The saturation field of the spin-1 Heisenberg dimerized J₁–J₂ chain

Each cell n ∈ ℤ has spins aₙ and bₙ of length 1 (ħ = 1), and

H = H₀ − h Sᶻ_total, with H₀ = Σₙ [aₙ·bₙ + 2 bₙ·aₙ₊₁ − 0.5 (aₙ·aₙ₊₁ + bₙ·bₙ₊₁)].

Bracket h_sat, the least h at which the polarized state is a ground state.

Upper bounds are rounded up.

The polarized state has ⟨H₀⟩ = 1 + 2 × 1 − 2 × 0.5 × 1 = 2 per cell. A magnon (one spin lowered by a step) of momentum k costs an eigenvalue of h + T, where the Hermitian matrix T has

T_aa = −2 − cos k, T_bb = −2 − cos k, T_ab = 1 + 2 e^(−ik).

With u = cos k, det(h + T) = h² − 2uh − 4h + u² − 1. This is h(h − 6) at k = 0 and h(h − 2) at k = π. Over all k, the largest root in h occurs at k = 0. Below it a magnon lowers the energy, so h_sat ≥ h₁ = 6, where det(h + T) = (u − 1)(u − 11).

For each spin let ν = s − Sᶻ and β = S⁺/√(2s). Then, summing the quadratic form over sites, H = const + β†(h + T)β + V, with

V = Σₙ [ν(aₙ)ν(bₙ) + 2 ν(bₙ)ν(aₙ₊₁) − 0.5 [ν(aₙ)ν(aₙ₊₁) + ν(bₙ)ν(bₙ₊₁)] + (h − 2) ν(aₙ)(ν(aₙ) − 1)/2 + (h − 2) ν(bₙ)(ν(bₙ) − 1)/2].

At h = 6, with |A|² = A†A, β†(h + T)β = Σₙ [(1/2) |a⁺ₙ + b⁺ₙ|² + |b⁺ₙ + a⁺ₙ₊₁|² + (1/4) |a⁺ₙ − a⁺ₙ₊₁|² + (1/4) |b⁺ₙ − b⁺ₙ₊₁|²]. Magnons attract through ν(aₙ)ν(aₙ₊₁) and ν(bₙ)ν(bₙ₊₁), so h₁ might not suffice.

From above, H is the sum of the translates of

K = a₂·b₂ + b₁·a₂ + b₂·a₃ − (1/2) (a₂·a₃ + b₁·b₂) − h[(1/2) (aᶻ₂ + aᶻ₃ + bᶻ₁ + bᶻ₂)],

whose polarized state lies below all its states with 1, 2, 3 and 4 magnons beyond h ≈ 6.606, 5.608, 4.653 and 3.792 respectively (no larger number needs more than the highest of these), so h_sat ≤ 6.606. Adding to K the best terms that cancel between translates gives 6.00001.

So 6 ≤ h_sat ≤ 6.00001, which is within 0.00001 of h₁. The upper bound comes from K with the best terms added, by a separate certificate that is not printed.

With coupling g on aₙ·aₙ₊₁ + bₙ·bₙ₊₁, the cluster b₁…a₄ confirms each h₁ as h_sat to 0.00001:

g | h₁ | reached at
each of −0.25, −0.75, −1, −1.5 and −2 | 6 | k = 0